Certified correlations of the spin-½ Heisenberg twisted AB₂ chain

Each cell n ∈ ℤ has spins aₙ, bₙ and cₙ of length ½ (ħ = 1), and

H = Σₙ [aₙ·bₙ + cₙ·aₙ₊₁ + 0.5 (aₙ·cₙ + bₙ·aₙ₊₁)].

Bound the mean of O = cₙ·bₙ₊₁, averaged over n, in every ground state, and then other correlations.

Bounds, including those on probabilities, are rounded outwards (lower ones down, upper ones up). Widths and probabilities come from the printed bounds.

The spectrum of O runs from −0.75 to 0.25. A matrix-product state of bond dimension χ = 32 has energy at most U = −1.14743 per cell. A ground state of H is a trial state for H + tΣₙO, so if that operator's energy is at least L(t), then t⟨O⟩ ≥ L(t) − U.

For t = 0.5, that operator is the sum of the translates of

K = a₂·b₂ + c₁·a₂ + 0.5 a₂·c₂ + 0.5 b₁·a₂ + 0.5 c₁·b₂.

The sectors of K begin at −0.875 for total spin ½, −(2 + √41)/8 ≈ −1.0504 for 3/2 and 0.875 for 5/2. So ⟨O⟩ ≥ (−1.051 + 1.14743)/0.5 ≥ 0.192.

Averaged over translations, any state's density matrix on the consecutive sites b₁, c₁, a₂, b₂, c₂, a₃, b₃, c₃, a₄, b₄, c₄ (written b₁…c₄) has equal marginals on its first and last eight spins. Minimizing the energy over all such matrices, at round values of t picked with hindsight from the optimization below, gives:

t | L(t) | ⟨O⟩
−1 | −1.3920 | ≤ 0.2446
−0.5 | −1.2696 | ≤ 0.2444
−0.2 | −1.19655 | ≤ 0.2456
0.2 | −1.10004 | ≥ 0.2369
0.5 | −1.0287 | ≥ 0.2374
1 | −1.0756 | ≥ 0.0718

With t optimized for each side, and shown rounded, the interval closes as follows. Each row rests on separate certificates, which are not printed. At infinite t, H drops out, which leaves a bound on O alone, such as an end of its spectrum. Widths are fractions of the operator's spectral range.

best cluster tried of each length, by L(0) | L(0) | best t (lower, upper) | ⟨O⟩ | width | time
b₁…c₂ | −1.176 | 0.67, −∞ | 0.208 to 0.25 | 4.2% | 0.05 s
a₁…c₂ | −1.171 | 0.66, −∞ | 0.208 to 0.25 | 4.2% | 0.09 s
b₁…b₃ | −1.160 | 0.63, −∞ | 0.223 to 0.25 | 2.7% | 0.1 s
b₁…c₃ | −1.1551 | 0.64, −9.7 | 0.231 to 0.25 | 1.9% | 0.2 s
a₁…c₃ | −1.1509 | 0.65, −1.9 | 0.234 to 0.248 | 1.4% | 0.3 s
b₁…b₄ | −1.1487 | 0.46, −0.82 | 0.2368 to 0.2452 | 0.84% | 0.9 s
b₁…c₄ | −1.14815 | 0.37, −0.56 | 0.2377 to 0.2443 | 0.66% | 5 s

Without any U, b₁…c₄ allows −0.75 to 0.25; with U = −0.74999 (χ = 1), −0.318 to 0.25; with U = −1.112 (χ = 2), 0.184 to 0.25; with U = −1.14724 (χ = 4), 0.2373 to 0.2446.

The same method bounds other means. The last two columns, from the density matrix that gives L(0) and from the trial state, are uncertified.

operator | spectral range | proved on b₁…c₄ | width | at L(0) | trial state
aₙ·bₙ | 1 | −0.475 to −0.434 | 4.1% | −0.455 | −0.455
aₙ·cₙ | 1 | −0.259 to −0.218 | 4.1% | −0.239 | −0.237
bₙ·cₙ | 1 | 0.215 to 0.229 | 1.4% | 0.222 | 0.221
cₙ·bₙ₊₁ | 1 | 0.2377 to 0.2443 | 0.66% | 0.2413 | 0.2409
aₙ·aₙ₊₁ | 1 | 0.139 to 0.162 | 2.3% | 0.151 | 0.149
bₙ·bₙ₊₁ | 1 | 0.186 to 0.205 | 1.9% | 0.196 | 0.194
aₙ·bₙ₊₁ | 1 | −0.167 to −0.130 | 3.7% | −0.148 | −0.145
bₙ·cₙ₊₁ | 1 | 0.163 to 0.184 | 2.1% | 0.174 | 0.169
aₙ·cₙ₊₁ | 1 | −0.150 to −0.108 | 4.2% | −0.128 | −0.122

These averages over n have consequences. The spins aₙ and bₙ are entangled for at least some n, as −0.434 < −0.25, the limit for separable states, and form a singlet with mean probability 68.4 to 72.5%.